Raising a lower bound with dressed operators: 5 electrons in 4 orbitals of the radical [C]#COO with its C1–C2 bond stretched to 1.70 Å

The radical C₂HO₂ (SMILES [C]#COO, with its heavy atoms numbered from the left), with its C1–C2 bond stretched from 1.24 to 1.70 Å. We keep 5 electrons in 4 localized ROHF/6-31G* orbitals of the doublet, and freeze the other 24. Filled in the mean field: 1 = s(C1), 2 = σ(C1–C2). Half filled: 3 = p(C1). Empty: 4 = σ*(C1–C2).

Let a_p and b_p remove an up and a down electron from orbital p, and E_pq = a_p†a_q + b_p†b_q. Then H = Σ h_pq E_pq + ½ Σ (pq|rs) (E_pq E_rs − δ_qr E_ps) is defined by these rounded integrals, with h_pq = h_qp and (pq|rs) = (qp|rs) = (rs|pq). Any others are set to zero. That can drop small repulsion integrals, apart from their mean field, which we add to h. With that and the rounding, this H is only a model of the active space. Energies are in millihartree.
h11 = −2441, h22 = −2462, h33 = −2161, h44 = −2028, h12 = −210, h13 = −3, h14 = −98, h23 = 25, h24 = −195, h34 = −4
(11|11) = 607, (11|22) = 365, (11|33) = 528, (11|44) = 511, (22|22) = 623, (22|33) = 406, (22|44) = 535, (33|33) = 536, (33|44) = 501, (44|44) = 603
(12|12) = 19, (13|13) = 99, (14|14) = 72, (23|23) = 25, (24|24) = 125, (34|34) = 29
(11|12) = −2, (11|13) = 7, (11|14) = −40, (11|23) = −10, (11|24) = 108, (11|34) = 2, (22|12) = 30, (22|13) = −7, (22|14) = 72, (22|24) = −66, (22|34) = −3, (33|12) = 23, (33|13) = 7, (33|14) = 21, (33|23) = −9, (33|24) = 84, (33|34) = 4, (44|12) = 28, (44|13) = 3, (44|14) = 43, (44|23) = −4, (44|24) = 51, (44|34) = 2
(12|13) = −3, (12|14) = 32, (12|23) = −3, (12|24) = 16, (13|23) = 21, (13|24) = 5, (13|34) = 22, (14|23) = 2, (14|24) = −5, (14|34) = 2, (23|24) = −7, (23|34) = 16, (24|34) = 4

E₀ is the lowest energy of this finite-basis H for 5 electrons with total spin 1/2. ⟨H⟩ is linear in the moments γ_pq = ⟨E_pq⟩ and Γ(pq|rs) = ⟨E_pq E_rs⟩ − δ_qr γ_ps, the spin-free one- and two-electron reduced density matrices (RDMs). As H is real, we can take the state to be real, with γ_pq = γ_qp and Γ(pq|rs) = Γ(rs|pq) = Γ(qp|sr). Minimizing ⟨H⟩ over all values of the moments that meet a chosen set of necessary conditions is a semidefinite program, and gives a lower bound (the variational 2-RDM method, or bootstrap).

Our operators are the excitations E_pq, the triplet excitations M_pq = √6 b_p†a_q, the singlet pairs S_pq = b_q a_p + b_p a_q, the triplet pairs T_pq = √6 a_q a_p, the hole pairs S† and T†, and c_p = √2 a_p and c†. The square roots only clear fractions. Averaging a state over all directions of its spin leaves γ and Γ unchanged, so we always do so, for trial states too. Then γ and Γ determine the averages of our operators' products, through ⟨a_p†a_q⟩ = γ_pq/2, ⟨a_p†b_r†b_s a_q⟩ = [2Γ(pq|rs) + Γ(ps|rq)]/6 and ⟨a_p†a_r†a_s a_q⟩ = [Γ(pq|rs) − Γ(ps|rq)]/6, and the same with a and b exchanged.

The N-representability conditions that we impose are:
- Sum rules, two for the number of electrons and one for the total spin: Σ γ_pp = 5, Σ_r Γ(pq|rr) = 4γ_pq and Σ Γ(pq|qp) = −4.
- The square O†O has ⟨O†O⟩ ≥ 0 for every real combination O of the operators in a chosen basis, so that their moment matrix ⟨A†B⟩ is positive semidefinite. It has a block for each type of operator, and the constant 1 counts as type E. Complete blocks give the P (S, T), Q (S†, T†) and G (E, M) conditions.

For a cubic operator O, the three-body terms cancel in the anticommutator {O†, O} = O†O + OO†, which we take as its square. So ⟨{O†, O}⟩ ≥ 0 is one more condition on the same moments (Erdahl). Cubic operators in the basis get blocks of their own, with entries ⟨{A†, B}⟩. The blocks Ec and Ma hold the products E_pq c_r (spin 1/2) and M_pq a_r (spin 3/2), and if complete they give the T2 condition. Sc and Ta hold S_pq c_r (spin 1/2) and T_pq a_r (spin 3/2), and give T1. Not all are independent, as S_pq c_r + S_qr c_p + S_rp c_q = 0.

This H is small enough to diagonalize, so we do that first. To make a trial state, we take the main kets of the exact lowest state, and optimize and round their amplitudes. This trial state, which we don't normalize, gives an upper bound. In its kets, pq creates the singlet pair a_p†b_q† + a_q†b_p†, pp creates a_p†b_p†, and a lone p creates a_p†.
ψ = 500|11 22 3⟩ − 43|11 44 3⟩ − 28|22 44 3⟩ − 15|13 22 4⟩ − 10|11 23 4⟩ − 10|12 44 3⟩ − 6|14 22 3⟩ − 3|11 33 4⟩ − 3|12 33 4⟩ + 2|11 44 2⟩
Its energy is U ≈ −7587.695, and its correlation energy, counted from its first ket, is 16.7. The orbitals hold 1.99, 1.98, 1.00 and 0.02 electrons, each rounded separately. By the gap we mean U minus the lower bound, and by a gain or loss a rise or fall of the lower bound. We also use E₀ to judge our progress and decide when to stop.

We start with every linear and quadratic operator in the basis. The bound is then −7589.179.

The solver's cost grows with the size of the moment matrix, so here we add dressed operators: fixed combinations of up to 6 terms, each of which takes only one row. To find candidates, we take the matrix that each cubic block would have if it were complete, as 1 − θ times its value at the minimizer plus θ times its value in ψ. We search it for small submatrices with a negative eigenvalue, and round the lowest eigenvectors of the most promising. There are three ways to use each: imposing only its own square, adding it to the basis as one operator, so that it can mix with the others in its block, and adding each of its terms separately. Each way includes the one before. At each step we try each candidate as one operator, and keep the one that gains most. Afterwards we compare the three ways for the winner and a random sample of the others. Choices are made before rounding, and ties or very near ties are broken arbitrarily. Gains, losses and computed bounds follow from the rounded gaps, so a very small gain or loss shows as zero. Moments, matrix entries, weights and other diagnostics are each rounded from unrounded values, so they can disagree in the last digits, or show as zero when small. Numbers are computed in floating point unless they are called proved. Proved bounds are rounded outwards, and the windows between them come from the printed numbers, as do percentages. By the minimizer we mean the optimal moments, taken near their analytic centre if they aren't unique.

The dual solution is a certificate: it writes ⟨H⟩ as the bound plus nonnegative terms, such as weighted squares. A term's slack is its value in ψ, so the slacks add up to the gap and show where the bound, or ψ, falls short. In a tight certificate, an operator's square can therefore have a large weight only if the operator nearly annihilates ψ. A certificate's split into squares isn't unique, so squares that we quote in different places can come from different splits.

Step 1. The gap is 1.484. We try 13 candidates, and show 6.
The minimizer has Γ(34|43) = −0.020 (−0.011 in ψ; coefficient 29 in ⟨H⟩, counting every term with this moment). For A = E34c2 and B = E31c2,
⟨{A†, A}⟩ = 2γ33 − Γ(22|33) + Γ(22|44) + 2Γ(34|43) = −0.002
⟨{A†, B}⟩ = 2Γ(13|34) + Γ(14|22) = −0.12, ⟨{B†, B}⟩ = 2γ33 + Γ(11|22) + 2Γ(13|31) − Γ(22|33) = 1.98
So O = A + 0.06B has ⟨{O†, O}⟩ = −0.0093, against 0.0081 in ψ.
θ | O | ⟨{O†, O}⟩ | in ψ | gain from its square | as one operator | as separate terms
0 | E34c2 − 0.5 E32c4 − 0.4 E34c1 + 0.1 E31c2 + 0.1 E32c2 | −0.022 | 0.016 | 0.254 | 0.254 | 0.341
0 | E34c2 + 0.06 E31c2 | −0.0093 | 0.0081 | 0.106 | 0.106 | 0.106
0 | M41a4 + 0.9 M42a4 − 0.1 M33a4 | −0.012 | 0.015 | 0.229 | 0.229 | 0.355
0 | S34c2 − 0.6 S23c4 − 0.4 S34c1 + 0.3 S13c4 + 0.1 S13c2 − 0.04 S22c3 | −0.027 | 0.015 | 0.331 | 0.331 | 0.395
0.7 | S44c1 + 0.8 S44c2 + 0.1 S22c1 + 0.07 S11c2 | −0.017 | 0.0005 | 0.325 | 0.325 | 0.335
0.7 | S44c1 + 0.09 S22c1 + 0.02 S11c2 | −0.0064 | 0.00031 | 0.087 | 0.087 | 0.088
We keep S34c2 − 0.6 S23c4 − 0.4 S34c1 + 0.3 S13c4 + 0.1 S13c2 − 0.04 S22c3. To see why S34c2 and S13c2 go together, note that S34c2|13 22 4⟩ = S13c2|11 22 3⟩ and S34c2|14 22 3⟩ = S13c2|11 22 3⟩. In ψ, |13 22 4⟩, |14 22 3⟩ and |11 22 3⟩ have amplitudes −15, −6 and 500, so they cancel in S34c2 + 0.042 S13c2. Its square averages to 0.0075 in ψ, against 0.011 for S34c2 alone.

Step 2. The gap is 1.153. We try 13 candidates, and show 6.
The minimizer has Γ(44|44) = 0.0243 (0.0224 in ψ) and Γ(33|44) = 0.029 (0.025 in ψ). For A = M43a4, B = M13a4, C = M23a4 and D = M42a3,
⟨{A†, A}⟩ = 3γ44 − Γ(33|44) − 2Γ(34|43) − 3Γ(44|44) = −0.0024
⟨{A†, B}⟩ = 3γ14 − Γ(13|34) − 2Γ(14|33) − 3Γ(14|44) = 0.06, ⟨{B†, B}⟩ = 3γ11 − 2Γ(11|33) − 2Γ(11|44) − Γ(13|31) − Γ(14|41) + Γ(33|44) − Γ(34|43) = 2.98
⟨{A†, C}⟩ = 3γ24 − Γ(23|34) − 2Γ(24|33) − 3Γ(24|44) = 0.08, ⟨{B†, C}⟩ = 3γ12 − 2Γ(12|33) − 2Γ(12|44) − Γ(13|32) − Γ(14|42) = −0.01, ⟨{C†, C}⟩ = 3γ22 − 2Γ(22|33) − 2Γ(22|44) − Γ(23|32) − Γ(24|42) + Γ(33|44) − Γ(34|43) = 2.99
⟨{A†, D}⟩ = Γ(23|34) − Γ(24|33) + 3Γ(24|44) = −0.08, ⟨{B†, D}⟩ = 3Γ(14|24) = 0.10, ⟨{C†, D}⟩ = 3Γ(24|24) = −0.52, ⟨{D†, D}⟩ = 3γ44 + Γ(22|33) − 2Γ(22|44) − Γ(23|32) − Γ(24|42) − 2Γ(33|44) − Γ(34|43) = 2.98
So O = A − 0.02B − 0.02C + 0.02D has ⟨{O†, O}⟩ = −0.0073, against 0.0012 in ψ.
θ | O | ⟨{O†, O}⟩ | in ψ | gain from its square | as one operator | as separate terms
0 | M43a4 − 0.02 M13a4 − 0.02 M23a4 + 0.02 M42a3 | −0.0073 | 0.0012 | 0.014 | 0.014 | 0.014
0.7 | M43a4 − 0.02 M13a4 − 0.02 M23a4 + 0.02 M41a3 + 0.02 M42a3 | −0.0086 | 0.00037 | 0.018 | 0.018 | 0.018
0.7 | M43a4 − 0.02 M23a4 + 0.02 M41a3 + 0.02 M42a3 | −0.0075 | 0.0012 | 0.014 | 0.014 | 0.014
0 | M42a4 − 0.03 M33a4 | −0.0021 | 0.0057 | 0.025 | 0.025 | 0.025
0.7 | S44c2 + 0.9 S44c1 + 0.1 S22c1 + 0.08 S11c2 | −0.013 | 0.0006 | 0.138 | 0.149 | 0.162
0 | T12a4 + 0.1 T13a4 − 0.1 T23a4 + 0.01 T12a3 | −0.00041 | 0.0039 | 0.002 | 0.002 | 0.002
We keep S44c2 + 0.9 S44c1 + 0.1 S22c1 + 0.08 S11c2. Note that S44c2|22 44 3⟩ = S11c2|11 22 3⟩. These kets have amplitudes −28 and 500 in ψ, so they cancel in S44c2 + 0.056 S11c2. Its square averages to 0.0032 in ψ, against 0.028 for S44c2 alone.

Step 3. The gap is 1.004. We try 15 candidates, and show 5.
Terms with most slack, taking at most one from each block: the square of M44 − 0.32 M14 − 0.17 M11 − 0.12 M24 + … with weight 45 has 0.29; the square of S13† + 0.35 S23† − 0.11 S24† + 0.08 S34† + … with weight 102 has 0.25.
For A = M22a3 and B = M42a4,
⟨{A†, A}⟩ = 3γ22 − 3Γ(22|22) − Γ(22|33) − 2Γ(23|32) = −0.0043
⟨{A†, B}⟩ = −Γ(23|44) − 2Γ(24|43) = −0.002, ⟨{B†, B}⟩ = 3γ44 − Γ(22|44) − 2Γ(24|42) − 3Γ(44|44) = 0.000
So O = A + 0.4B has ⟨{O†, O}⟩ = −0.0059, against 0.0035 in ψ.
θ | O | ⟨{O†, O}⟩ | in ψ | gain from its square | as one operator | as separate terms
0.7 | E43c4 + 0.5 E44c3 + 0.04 E41c3 + 0.03 E13c4 + 0.03 E43c1 | −0.0092 | 0.0016 | 0.052 | 0.052 | 0.054
0.7 | E43c4 + 0.5 E44c3 + 0.04 E41c3 + 0.03 E13c4 + 0.03 E43c1 + 0.02 E23c4 | −0.011 | 0.0010 | 0.066 | 0.066 | 0.069
0.7 | M22a3 − 0.5 M12a3 − 0.5 M21a3 | −0.0070 | 0.00047 | 0.009 | 0.009 | 0.010
0 | M22a3 + 0.4 M42a4 | −0.0059 | 0.0035 | 0.015 | 0.015 | 0.021
0 | S34c2 + 0.6 S33c2 − 0.5 S24c3 + 0.3 S14c3 + 0.1 S13c2 | −0.012 | 0.013 | 0.014 | 0.023 | 0.111
We keep E43c4 + 0.5 E44c3 + 0.04 E41c3 + 0.03 E13c4 + 0.03 E43c1 + 0.02 E23c4.

Step 4. The gap is 0.938. We try 11 candidates, and show 5.
θ | O | ⟨{O†, O}⟩ | in ψ | gain from its square | as one operator | as separate terms
0.7 | E23c2 − 0.5 E13c2 − 0.5 E21c3 + 0.5 E22c3 − 0.5 E23c1 | −0.016 | 0.0013 | 0.186 | 0.193 | 0.241
0.7 | M43a4 − 0.02 M13a4 − 0.02 M23a4 + 0.02 M42a3 | −0.011 | 0.0012 | 0.341 | 0.341 | 0.344
0.7 | M43a4 − 0.02 M13a4 − 0.02 M23a4 + 0.02 M41a3 + 0.02 M42a3 | −0.013 | 0.0004 | 0.378 | 0.378 | 0.387
0.7 | S44c2 + 0.8 S33c2 + 0.06 S11c2 + 0.02 S22c1 | −0.010 | 0.0004 | 0.031 | 0.052 | 0.063
0.7 | S44c2 + 0.7 S33c2 + 0.3 S44c1 + 0.06 S11c2 + 0.04 S22c1 | −0.010 | 0.0006 | 0.037 | 0.057 | 0.063
We keep M43a4 − 0.02 M13a4 − 0.02 M23a4 + 0.02 M41a3 + 0.02 M42a3.

Step 5. The gap is 0.560. We try 11 candidates, and show 6.
Slack in each block or other part of the certificate, leaving out any that rounds to zero: E 0.07, M 0.16, S 0.01, S† 0.22, T† 0.01, Ec 0.05, Ma 0.02, Sc 0.02.
Terms with most slack: the square of S13† + 0.33 S23† − 0.12 S24† + 0.11 S11† + … with weight 83 has 0.19; the square of M24 − 0.45 M12 − 0.43 M21 + 0.33 M22 + … with weight 52 has 0.09; the square of E43c4 + 0.5 E44c3 + 0.04 E41c3 + 0.03 E13c4 + … with weight 52 has 0.05.
The minimizer has Γ(34|34) = −0.0016 (0.0000 in ψ; coefficient 29 in ⟨H⟩) and γ44 = 0.0254 (0.0246 in ψ). For A = S44c2, B = S33c2 and C = S11c2,
⟨{A†, A}⟩ = 8 − 4γ22 − 8γ44 + 4Γ(22|44) + 4Γ(44|44) = 0.0283
⟨{A†, B}⟩ = 4Γ(34|34) = −0.0062, ⟨{B†, B}⟩ = 8 − 4γ22 − 8γ33 + 4Γ(22|33) + 4Γ(33|33) = 0.009
⟨{A†, C}⟩ = 4Γ(14|14) = −0.464, ⟨{B†, C}⟩ = 4Γ(13|13) = −0.005, ⟨{C†, C}⟩ = 8 − 8γ11 − 4γ22 + 4Γ(11|11) + 4Γ(11|22) = 7.90
So O = A + 0.6B + 0.06C has ⟨{O†, O}⟩ = −0.0035, against 0.0035 in ψ.
θ | O | ⟨{O†, O}⟩ | in ψ | gain from its square | as one operator | as separate terms
0.7 | E43c3 + 0.8 E43c4 + 0.4 E44c3 + 0.03 E41c3 + 0.02 E13c4 + 0.02 E43c1 | −0.0048 | 0.00095 | 0.009 | 0.017 | 0.030
0 | M21a3 − M21a4 + 0.9 M11a3 + 0.9 M12a3 + 0.1 M41a2 + 0.03 M31a3 | −0.010 | 0.0066 | 0.019 | 0.021 | 0.036
0.7 | M11a3 + 0.8 M12a3 + 0.8 M21a3 + 0.4 M43a4 | −0.0031 | 0.00034 | 0.007 | 0.021 | 0.033
0 | S44c2 + 0.5 S33c2 + 0.2 S14c2 + 0.06 S11c2 + 0.02 S22c1 | −0.0062 | 0.00041 | 0.031 | 0.053 | 0.088
0 | S44c2 + 0.6 S33c2 + 0.06 S11c2 | −0.0035 | 0.0035 | 0.013 | 0.050 | 0.062
0.7 | S44c2 + 0.5 S33c2 + 0.06 S11c2 + 0.02 S22c1 | −0.0056 | 0.00030 | 0.027 | 0.047 | 0.066
We keep S44c2 + 0.5 S33c2 + 0.2 S14c2 + 0.06 S11c2 + 0.02 S22c1. Since S14c2 takes an electron from the nearly empty σ*(C1–C2), and its adjoint puts an electron into the nearly full s(C1), both nearly annihilate ψ, and its square averages to only 0.0018 there.

Step 6. The gap is 0.507. We try 12 candidates, and show 6.
The minimizer has Γ(13|24) = −0.023 (−0.006 in ψ; coefficient 10 in ⟨H⟩) and Γ(14|14) = −0.116 (−0.110 in ψ; coefficient 72 in ⟨H⟩). For A = M12a4, B = M22a3, C = M41a2 and D = M32a3,
⟨{A†, A}⟩ = 3γ11 − 2Γ(11|22) − 2Γ(11|44) − Γ(12|21) − Γ(14|41) + Γ(22|44) − Γ(24|42) = 0.0218
⟨{A†, B}⟩ = −2Γ(12|34) − Γ(14|32) = 0.0007, ⟨{B†, B}⟩ = 3γ22 − 3Γ(22|22) − Γ(22|33) − 2Γ(23|32) = 0.0013
⟨{A†, C}⟩ = 3Γ(14|14) = −0.349, ⟨{B†, C}⟩ = 2Γ(13|24) + Γ(14|23) = −0.042, ⟨{C†, C}⟩ = 3γ44 + Γ(11|22) − 2Γ(11|44) − Γ(12|21) − Γ(14|41) − 2Γ(22|44) − Γ(24|42) = 5.93
⟨{A†, D}⟩ = −2Γ(13|34) − Γ(14|33) = 0.080, ⟨{B†, D}⟩ = 3γ23 − 3Γ(22|23) − 3Γ(23|33) = −0.003, ⟨{C†, D}⟩ = 2Γ(13|34) + Γ(14|33) = −0.08, ⟨{D†, D}⟩ = 3γ33 − Γ(22|33) − 2Γ(23|32) − 3Γ(33|33) = 2.99
So O = A + 0.6B + 0.06C − 0.02D has ⟨{O†, O}⟩ = −0.0022, against 0.0031 in ψ.
θ | O | ⟨{O†, O}⟩ | in ψ | gain from its square | as one operator | as separate terms
0 | E23c1 − E23c2 + 0.9 E13c2 + 0.9 E21c3 − 0.5 E22c3 | −0.0091 | 0.0048 | 0.016 | 0.026 | 0.042
0.7 | M11a3 + 0.8 M12a3 + 0.8 M21a3 + 0.4 M43a4 | −0.0021 | 0.00034 | 0.003 | 0.014 | 0.021
0 | M12a4 + 0.6 M22a3 + 0.06 M41a2 − 0.02 M32a3 | −0.0022 | 0.0031 | 0.012 | 0.036 | 0.044
0.7 | M11a3 + 0.8 M12a3 + 0.8 M21a3 + 0.4 M43a4 − 0.2 M21a4 + 0.02 M41a2 | −0.0033 | 0.00054 | 0.006 | 0.010 | 0.024
0 | S33c1 − 0.9 S44c1 + 0.6 S34c1 − 0.08 S22c1 | −0.0051 | 0.0075 | 0.005 | 0.036 | 0.043
0 | S44c2 − 0.3 S34c2 − 0.2 S44c1 + 0.06 S11c2 | −0.0017 | 0.0016 | 0.007 | 0.016 | 0.024
We keep M12a4 + 0.6 M22a3 + 0.06 M41a2 − 0.02 M32a3. Note that M12a4|22 44 3⟩ = M41a2|11 22 3⟩. These kets have amplitudes −28 and 500 in ψ, so they cancel in M12a4 + 0.056 M41a2. Its square averages to 0.0040 in ψ, against 0.023 for M12a4 alone.

Step 7. The gap is 0.471. We try 13 candidates, and show 5.
θ | O | ⟨{O†, O}⟩ | in ψ | gain from its square | as one operator | as separate terms
0 | M43a4 + 0.4 M41a4 − 0.03 M23a4 − 0.02 M13a4 + 0.02 M41a3 + 0.02 M42a3 | −0.0016 | 0.0016 | 0.004 | 0.009 | 0.013
0 | M11a3 + 0.7 M12a3 + 0.7 M21a3 + 0.5 M41a4 + 0.4 M43a4 | −0.0041 | 0.0021 | 0.004 | 0.007 | 0.016
0 | S44c1 − 0.6 S33c1 − 0.5 S34c1 − 0.3 S23c4 + 0.1 S22c1 + 0.02 S11c2 | −0.0052 | 0.0049 | 0.005 | 0.018 | 0.035
0.7 | S44c1 − 0.6 S33c1 + 0.5 S44c2 − 0.2 S34c1 + 0.1 S22c1 + 0.05 S11c2 | −0.0036 | 0.00061 | 0.010 | 0.022 | 0.035
0 | S44c2 + 0.6 S14c2 − 0.4 S34c2 + 0.06 S11c2 + 0.02 S22c1 | −0.0031 | 0.0027 | 0.009 | 0.020 | 0.032
We keep S44c1 − 0.6 S33c1 + 0.5 S44c2 − 0.2 S34c1 + 0.1 S22c1 + 0.05 S11c2. Note that S44c1|11 44 3⟩ = S22c1|11 22 3⟩. These kets have amplitudes −43 and 500 in ψ, so they cancel in S44c1 + 0.086 S22c1. Its square averages to 0.0033 in ψ, against 0.062 for S44c1 alone.

Step 8. The gap is 0.449. We try 13 candidates, and show 5.
The minimizer has γ44 = 0.0251 (0.0246 in ψ) and Γ(14|14) = −0.116 (−0.110 in ψ; coefficient 72 in ⟨H⟩). For A = S44c2, B = S14c2, C = S11c2 and D = S22c1,
⟨{A†, A}⟩ = 8 − 4γ22 − 8γ44 + 4Γ(22|44) + 4Γ(44|44) = 0.0292
⟨{A†, B}⟩ = −4γ14 + 2Γ(14|22) + 4Γ(14|44) = −0.0020, ⟨{B†, B}⟩ = 4 − 2γ11 − 2γ22 − 2γ44 + Γ(11|22) + 2Γ(11|44) + 2Γ(14|41) + Γ(22|44) = 0.0023
⟨{A†, C}⟩ = 4Γ(14|14) = −0.4643, ⟨{B†, C}⟩ = −4γ14 + 4Γ(11|14) + 2Γ(14|22) = 0.023, ⟨{C†, C}⟩ = 8 − 8γ11 − 4γ22 + 4Γ(11|11) + 4Γ(11|22) = 7.90
⟨{A†, D}⟩ = −4Γ(14|24) = −0.140, ⟨{B†, D}⟩ = 2γ24 − 2Γ(11|24) − 2Γ(12|41) − 2Γ(22|24) = −0.047, ⟨{C†, D}⟩ = 4γ12 − 4Γ(11|12) − 4Γ(12|22) = 0.00, ⟨{D†, D}⟩ = 8 − 4γ11 − 8γ22 + 4Γ(11|22) + 4Γ(22|22) = 7.90
So O = A + 0.5B + 0.06C + 0.02D has ⟨{O†, O}⟩ = −0.0015, against 0.00080 in ψ.
θ | O | ⟨{O†, O}⟩ | in ψ | gain from its square | as one operator | as separate terms
0 | E14c2 + 0.2 E32c4 − 0.1 E31c4 + 0.06 E41c2 − 0.02 E42c2 + 0.01 E14c4 | −0.00051 | 0.0011 | 0.003 | 0.017 | 0.024
0 | E23c2 − 0.9 E13c2 − 0.9 E21c3 − 0.8 E23c1 + 0.5 E22c3 | −0.0071 | 0.0043 | 0.011 | 0.013 | 0.024
0.7 | M22a4 − 0.78 M21a4 − 0.3 M11a4 + 0.04 M41a2 + 0.025 M31a3 − 0.022 M32a3 | −0.0019 | 0.00058 | 0.017 | 0.022 | 0.036
0 | S44c2 + 0.5 S14c2 + 0.06 S11c2 + 0.02 S22c1 | −0.0015 | 0.00080 | 0.003 | 0.015 | 0.019
0.7 | S44c2 − 0.2 S44c1 + 0.052 S11c2 − 0.005 S22c3 | −0.00078 | 0.000081 | 0.002 | 0.008 | 0.016
We keep M22a4 − 0.78 M21a4 − 0.3 M11a4 + 0.04 M41a2 + 0.025 M31a3 − 0.022 M32a3. Note that M21a4|11 44 3⟩ = −M41a2|11 22 3⟩. These kets have amplitudes −43 and 500 in ψ, so they cancel in M21a4 − 0.086 M41a2. Its square averages to 0.0040 in ψ, against 0.048 for M21a4 alone.

Step 9. The gap is 0.427. We try 13 candidates, and show 6.
The minimizer has Γ(13|32) = 0.0005 (−0.0010 in ψ; coefficient 42 in ⟨H⟩) and γ12 = 0.0042 (0.0047 in ψ; coefficient −420 in ⟨H⟩). For A = M11a3, B = M12a3, C = M21a3 and D = M43a4,
⟨{A†, A}⟩ = 3γ11 − 3Γ(11|11) − Γ(11|33) − 2Γ(13|31) = 0.0052
⟨{A†, B}⟩ = −3Γ(11|12) + Γ(12|33) − Γ(13|32) = −0.0042, ⟨{B†, B}⟩ = 3γ11 − 2Γ(11|22) − 2Γ(11|33) − Γ(12|21) − Γ(13|31) + Γ(22|33) − Γ(23|32) = 0.0344
⟨{A†, C}⟩ = 3γ12 − 3Γ(11|12) − 2Γ(12|33) − Γ(13|32) = −0.0036, ⟨{B†, C}⟩ = −3Γ(12|12) = −0.0299, ⟨{C†, C}⟩ = 3γ22 − 2Γ(11|22) + Γ(11|33) − Γ(12|21) − Γ(13|31) − 2Γ(22|33) − Γ(23|32) = 0.0321
⟨{A†, D}⟩ = Γ(11|44) + 2Γ(14|41) = −0.0015, ⟨{B†, D}⟩ = Γ(12|44) + 2Γ(14|42) = −0.0006, ⟨{C†, D}⟩ = Γ(12|44) + 2Γ(14|42) = −0.0006, ⟨{D†, D}⟩ = 3γ44 − Γ(33|44) − 2Γ(34|43) − 3Γ(44|44) = 0.005
So O = A + 0.8B + 0.8C + 0.4D has ⟨{O†, O}⟩ = −0.0042, against 0.00034 in ψ.
θ | O | ⟨{O†, O}⟩ | in ψ | gain from its square | as one operator | as separate terms
0.7 | E23c2 − 0.6 E13c2 − 0.6 E21c3 − 0.6 E23c1 + 0.5 E22c3 | −0.0060 | 0.0016 | 0.009 | 0.009 | 0.027
0 | M11a3 + 0.8 M12a3 + 0.8 M21a3 + 0.4 M43a4 | −0.0042 | 0.00034 | 0.007 | 0.016 | 0.023
0.7 | M11a3 + 0.7 M12a3 + 0.7 M21a3 + 0.5 M43a4 + 0.1 M11a2 | −0.0038 | 0.00019 | 0.007 | 0.015 | 0.028
0 | S44c2 + 0.9 S44c1 + 0.7 S14c2 − 0.6 S24c1 + 0.1 S22c1 + 0.07 S11c2 | −0.0043 | 0.0015 | 0.010 | 0.021 | 0.025
0.7 | S44c2 + 0.3 S14c2 + 0.055 S11c2 + 0.04 S11c4 + 0.02 S22c1 − 0.005 S22c3 | −0.0013 | 0.00010 | 0.004 | 0.018 | 0.028
0.7 | S44c2 + 0.057 S11c2 + 0.02 S22c1 − 0.005 S22c3 | −0.00064 | 0.000035 | 0.002 | 0.009 | 0.017
We keep S44c2 + 0.9 S44c1 + 0.7 S14c2 − 0.6 S24c1 + 0.1 S22c1 + 0.07 S11c2. Since S24c1 takes an electron from the nearly empty σ*(C1–C2), and its adjoint puts an electron into the nearly full s(C1), both nearly annihilate ψ, and its square averages to only 0.0030 there.

Step 10. The gap is 0.406. We try 11 candidates, and show 4.
The minimizer has Γ(13|32) = 0.0007 (−0.0010 in ψ; coefficient 42 in ⟨H⟩) and Γ(11|12) = 0.00280 (0.00252 in ψ; coefficient −4 in ⟨H⟩). For A = M11a3, B = M12a3 and C = M21a3,
⟨{A†, A}⟩ = 3γ11 − 3Γ(11|11) − Γ(11|33) − 2Γ(13|31) = 0.0045
⟨{A†, B}⟩ = −3Γ(11|12) + Γ(12|33) − Γ(13|32) = −0.0049, ⟨{B†, B}⟩ = 3γ11 − 2Γ(11|22) − 2Γ(11|33) − Γ(12|21) − Γ(13|31) + Γ(22|33) − Γ(23|32) = 0.036
⟨{A†, C}⟩ = 3γ12 − 3Γ(11|12) − 2Γ(12|33) − Γ(13|32) = −0.0040, ⟨{B†, C}⟩ = −3Γ(12|12) = −0.0302, ⟨{C†, C}⟩ = 3γ22 − 2Γ(11|22) + Γ(11|33) − Γ(12|21) − Γ(13|31) − 2Γ(22|33) − Γ(23|32) = 0.033
So O = A + 0.7B + 0.7C has ⟨{O†, O}⟩ = −0.0037, against 0.0013 in ψ.
θ | O | ⟨{O†, O}⟩ | in ψ | gain from its square | as one operator | as separate terms
0 | M11a3 + 0.7 M12a3 + 0.7 M21a3 | −0.0037 | 0.0013 | 0.006 | 0.017 | 0.022
0 | M11a3 + 0.6 M12a3 + 0.6 M21a3 + 0.4 M22a3 | −0.0052 | 0.0014 | 0.007 | 0.018 | 0.026
0.7 | M11a3 + 0.6 M12a3 + 0.6 M21a3 + 0.4 M43a4 + 0.3 M22a3 | −0.0055 | 0.00031 | 0.008 | 0.018 | 0.028
0 | M11a3 + 0.7 M12a3 + 0.7 M21a3 + 0.4 M22a3 | −0.0059 | 0.0018 | 0.007 | 0.019 | 0.026
We keep M11a3 + 0.7 M12a3 + 0.7 M21a3 + 0.4 M22a3.

Step 11. The gap is 0.387. We try 11 candidates, and show 5.
Terms with most slack: the square of S13† + 0.37 S23† + 0.3 S24† − 0.13 S14† + … with weight 79 has 0.17; the square of E43c4 + 0.5 E44c3 + 0.04 E41c3 + 0.03 E13c4 + … with weight 51 has 0.05.
The minimizer has Γ(12|31) = 0.0032 (0.0007 in ψ; coefficient −6 in ⟨H⟩) and Γ(12|12) = 0.0102 (0.0095 in ψ; coefficient 19 in ⟨H⟩). For A = M11a3, B = M12a3, C = M21a3 and D = M11a2,
⟨{A†, A}⟩ = 3γ11 − 3Γ(11|11) − Γ(11|33) − 2Γ(13|31) = 0.00533
⟨{A†, B}⟩ = −3Γ(11|12) + Γ(12|33) − Γ(13|32) = −0.00295, ⟨{B†, B}⟩ = 3γ11 − 2Γ(11|22) − 2Γ(11|33) − Γ(12|21) − Γ(13|31) + Γ(22|33) − Γ(23|32) = 0.03462
⟨{A†, C}⟩ = 3γ12 − 3Γ(11|12) − 2Γ(12|33) − Γ(13|32) = −0.00280, ⟨{B†, C}⟩ = −3Γ(12|12) = −0.03055, ⟨{C†, C}⟩ = 3γ22 − 2Γ(11|22) + Γ(11|33) − Γ(12|21) − Γ(13|31) − 2Γ(22|33) − Γ(23|32) = 0.0330
⟨{A†, D}⟩ = −Γ(11|23) − 2Γ(12|31) = −0.00134, ⟨{B†, D}⟩ = 3Γ(11|13) + Γ(12|23) − Γ(13|22) = −0.00241, ⟨{C†, D}⟩ = −3Γ(12|32) = 0.00176, ⟨{D†, D}⟩ = 3γ11 − 3Γ(11|11) − Γ(11|22) − 2Γ(12|21) = 0.0029
So O = A + 0.9B + 0.84C + 0.6D has ⟨{O†, O}⟩ = −0.00094, against 0.0032 in ψ.
θ | O | ⟨{O†, O}⟩ | in ψ | gain from its square | as one operator | as separate terms
0 | E23c2 − 0.8 E13c2 − 0.8 E21c3 − 0.8 E23c1 + 0.5 E22c3 | −0.0032 | 0.0031 | 0.003 | 0.010 | 0.020
0 | E13c1 + 0.5 E11c3 + 0.04 E14c3 + 0.03 E13c4 + 0.03 E43c1 | −0.0025 | 0.0015 | 0.019 | 0.025 | 0.032
0 | M11a3 + 0.8 M12a3 + 0.8 M21a3 + 0.5 M11a2 + 0.4 M43a4 | −0.0019 | 0.0012 | 0.001 | 0.002 | 0.012
0 | M11a3 + 0.9 M12a3 + 0.84 M21a3 + 0.6 M11a2 | −0.00094 | 0.0032 | 0.000 | 0.001 | 0.009
0 | S44c2 + 0.4 S44c1 − 0.11 S34c1 + 0.07 S11c2 + 0.055 S22c1 − 0.01 S22c3 | −0.00054 | 0.00069 | 0.003 | 0.011 | 0.013
We keep E13c1 + 0.5 E11c3 + 0.04 E14c3 + 0.03 E13c4 + 0.03 E43c1.

Step 12. The gap is 0.362. We try 12 candidates, and show 5.
The minimizer has γ34 = −0.007 (−0.001 in ψ; coefficient −8 in ⟨H⟩) and γ44 = 0.0252 (0.0246 in ψ). For A = S44c2, B = S34c2, C = S44c1 and D = S11c2,
⟨{A†, A}⟩ = 8 − 4γ22 − 8γ44 + 4Γ(22|44) + 4Γ(44|44) = 0.02812
⟨{A†, B}⟩ = −4γ34 + 2Γ(22|34) + 4Γ(34|44) = 0.0008, ⟨{B†, B}⟩ = 4 − 2γ22 − 2γ33 − 2γ44 + Γ(22|33) + Γ(22|44) + 2Γ(33|44) + 2Γ(34|43) = 0.010
⟨{A†, C}⟩ = −4γ12 + 4Γ(12|44) = 0.0202, ⟨{B†, C}⟩ = 2Γ(12|43) = −0.0048, ⟨{C†, C}⟩ = 8 − 4γ11 − 8γ44 + 4Γ(11|44) + 4Γ(44|44) = 0.063
⟨{A†, D}⟩ = 4Γ(14|14) = −0.4529, ⟨{B†, D}⟩ = 4Γ(13|14) = 0.007, ⟨{C†, D}⟩ = −4Γ(14|24) = −0.142, ⟨{D†, D}⟩ = 8 − 8γ11 − 4γ22 + 4Γ(11|11) + 4Γ(11|22) = 7.90
So O = A − 0.2B − 0.2C + 0.05D has ⟨{O†, O}⟩ = −0.00058, against 0.00056 in ψ.
θ | O | ⟨{O†, O}⟩ | in ψ | gain from its square | as one operator | as separate terms
0.7 | M11a3 + 0.7 M12a3 + 0.7 M21a3 + 0.4 M43a4 + 0.2 M11a2 | −0.0016 | 0.00030 | 0.002 | 0.003 | 0.022
0 | M11a3 + 0.7 M12a3 + 0.7 M21a3 + 0.5 M11a2 + 0.4 M43a4 | −0.0023 | 0.0010 | 0.002 | 0.005 | 0.022
0.7 | S44c2 − 0.23 S44c1 + 0.1 S33c4 − 0.06 S34c2 + 0.05 S11c2 − 0.004 S22c3 | −0.00076 | 0.000061 | 0.005 | 0.018 | 0.022
0.7 | S44c2 − 0.22 S44c1 + 0.052 S11c2 − 0.005 S22c3 | −0.00048 | 0.000031 | 0.002 | 0.013 | 0.019
0 | S44c2 − 0.2 S34c2 − 0.2 S44c1 + 0.05 S11c2 | −0.00058 | 0.00056 | 0.002 | 0.010 | 0.012
We keep S44c2 − 0.23 S44c1 + 0.1 S33c4 − 0.06 S34c2 + 0.05 S11c2 − 0.004 S22c3.

Step 13. The gap is 0.344. We try 8 candidates, and show 4.
θ | O | ⟨{O†, O}⟩ | in ψ | gain from its square | as one operator | as separate terms
0 | E13c1 + 0.5 E11c3 + 0.4 E13c3 + 0.04 E43c1 + 0.03 E13c4 + 0.03 E14c3 | −0.00076 | 0.0015 | 0.002 | 0.006 | 0.011
0 | M12a4 + 0.5 M11a3 + 0.4 M12a3 + 0.4 M21a3 + 0.06 M41a2 − 0.03 M32a3 | −0.0014 | 0.0018 | 0.002 | 0.007 | 0.015
0 | M11a3 + 0.7 M12a3 + 0.7 M21a3 + 0.6 M11a2 + 0.3 M43a4 | −0.0016 | 0.0015 | 0.001 | 0.004 | 0.019
0 | S44c2 + 0.6 S44c1 + 0.08 S13c4 + 0.072 S22c1 + 0.07 S11c2 − 0.007 S22c3 | −0.000077 | 0.00031 | 0.000 | 0.004 | 0.005
We keep M12a4 + 0.5 M11a3 + 0.4 M12a3 + 0.4 M21a3 + 0.06 M41a2 − 0.03 M32a3.

Step 14. The gap is 0.337. We try 4 candidates.
Slack by part: E 0.020, M 0.040, S† 0.144, Ec 0.086, Ma 0.037, Sc 0.010.
θ | O | ⟨{O†, O}⟩ | in ψ | gain from its square | as one operator | as separate terms
0 | E13c1 + 0.5 E11c3 + 0.4 E13c3 + 0.03 E13c4 + 0.03 E14c3 + 0.03 E43c1 | −0.00045 | 0.0015 | 0.001 | 0.003 | 0.009
0 | M12a3 + 0.9 M11a2 + 0.9 M21a3 + 0.8 M11a3 − 0.8 M22a3 + 0.4 M43a4 | −0.0042 | 0.0029 | 0.002 | 0.007 | 0.014
0 | M12a3 + 0.9 M11a2 + 0.9 M21a3 − 0.9 M22a3 + 0.7 M11a3 | −0.0033 | 0.0040 | 0.002 | 0.006 | 0.011
0 | M22a3 − 0.8 M12a3 − 0.8 M21a3 − 0.7 M11a2 | −0.0012 | 0.0025 | 0.001 | 0.005 | 0.011
We keep M12a3 + 0.9 M11a2 + 0.9 M21a3 + 0.8 M11a3 − 0.8 M22a3 + 0.4 M43a4.

Step 15. The gap is 0.330. We try 3 candidates.
θ | O | ⟨{O†, O}⟩ | in ψ | gain from its square | as one operator | as separate terms
0 | E13c1 + 0.5 E11c3 + 0.4 E13c3 + 0.03 E13c4 + 0.03 E14c3 + 0.03 E43c1 | −0.00040 | 0.0015 | 0.000 | 0.002 | 0.008
0 | M43a4 + 0.3 M41a4 − 0.02 M23a4 + 0.02 M41a3 + 0.02 M42a3 − 0.017 M13a4 | −0.00038 | 0.00084 | 0.000 | 0.001 | 0.005
0 | S14c2 − 0.45 S22c4 + 0.4 S11c4 − 0.4 S44c2 − 0.2 S34c2 − 0.032 S11c2 | −0.00022 | 0.0011 | 0.000 | 0.000 | 0.002
We keep E13c1 + 0.5 E11c3 + 0.4 E13c3 + 0.03 E13c4 + 0.03 E14c3 + 0.03 E43c1.

Step 16. The gap is 0.328. We try 3 candidates.
θ | O | ⟨{O†, O}⟩ | in ψ | gain from its square | as one operator | as separate terms
0 | E13c1 + 0.5 E11c3 + 0.1 E23c1 + 0.04 E14c3 + 0.04 E43c1 + 0.03 E13c4 | −0.00029 | 0.0015 | 0.004 | 0.007 | 0.013
0 | M43a4 + 0.25 M42a4 − 0.02 M13a4 − 0.02 M23a4 + 0.02 M41a3 + 0.02 M42a3 | −0.00030 | 0.00069 | 0.001 | 0.004 | 0.008
0 | S14c2 − 0.63 S44c2 − 0.5 S22c4 + 0.4 S11c4 − 0.3 S24c1 − 0.046 S11c2 | −0.00023 | 0.00048 | 0.001 | 0.001 | 0.002
We keep E13c1 + 0.5 E11c3 + 0.1 E23c1 + 0.04 E14c3 + 0.04 E43c1 + 0.03 E13c4.

Step 17. The gap is 0.321. We try 4 candidates.
θ | O | ⟨{O†, O}⟩ | in ψ | gain from its square | as one operator | as separate terms
0 | M43a4 + 0.2 M42a4 − 0.02 M13a4 − 0.02 M23a4 + 0.02 M42a3 + 0.017 M41a3 | −0.00032 | 0.00054 | 0.001 | 0.004 | 0.008
0 | M21a4 − 0.8 M22a4 + 0.7 M12a4 − 0.03 M41a2 − 0.024 M31a3 | −0.00031 | 0.0013 | 0.000 | 0.002 | 0.005
0 | M12a4 − M22a4 + 0.9 M21a4 − 0.02 M31a3 | −0.00010 | 0.0016 | 0.000 | 0.001 | 0.003
0 | S14c2 − 0.7 S44c2 − 0.6 S22c4 + 0.46 S11c4 − 0.3 S24c1 − 0.047 S11c2 | −0.00020 | 0.00077 | 0.000 | 0.000 | 0.001
We keep M43a4 + 0.2 M42a4 − 0.02 M13a4 − 0.02 M23a4 + 0.02 M42a3 + 0.017 M41a3.

With 17 dressed operators, the bound is −7588.012 and the gap is 0.317. We stop here to keep the program small. The operators' squares alone would leave a gap of 0.437, and their separate terms (44 operators) would leave 0.287.
For comparison, a greedy search with up to 17 plain operators, which also adds many operators at once and prunes them, picks these, with the gap after each: M33a4, M41a4 and M42a4 → 1.129; M12a4, M22a3, M32a3 and M41a2 → 0.872; M11a3, M12a3 and M21a3 → 0.788; M11a4, M13a4, M22a4, M23a4, M41a3, M42a3 and M43a4 → 0.634.

Completing every cubic block would leave a gap of 0.038.

The sum-of-squares certificate for the conditions that we chose, rounded to rational numbers and verified in exact arithmetic, proves E₀ ≥ −7588.012. These are some of its main squares:
weight | operator | slack
146 | E24 − 0.25 E14 + 0.09 E42 + 0.3 + … | 0.015
106 | S22† − 0.24 S24† − 0.23 S12† + 0.16 S11† + … | 0.012
103 | M24 + 0.79 M14 − 0.19 M12 + 0.17 M22 + … | 0.030
53 | S11† + 0.46 S33† + 0.41 S24† + 0.28 S12† + … | 0.005
41 | S13† + 0.57 S23† + 0.5 S24† − 0.12 S12† + … | 0.098
18 | M14 + 0.29 M12 + 0.24 M21 − 0.21 M22 + … | 0.008

With the trial state, we have proved −7588.012 ≤ E₀ ≤ −7587.694, a window of 0.318, or 1.9% of ψ's correlation energy. Our earlier diagonalization gave E₀ ≈ −7587.720, so the lower bound is off by 0.292 and the upper by 0.026.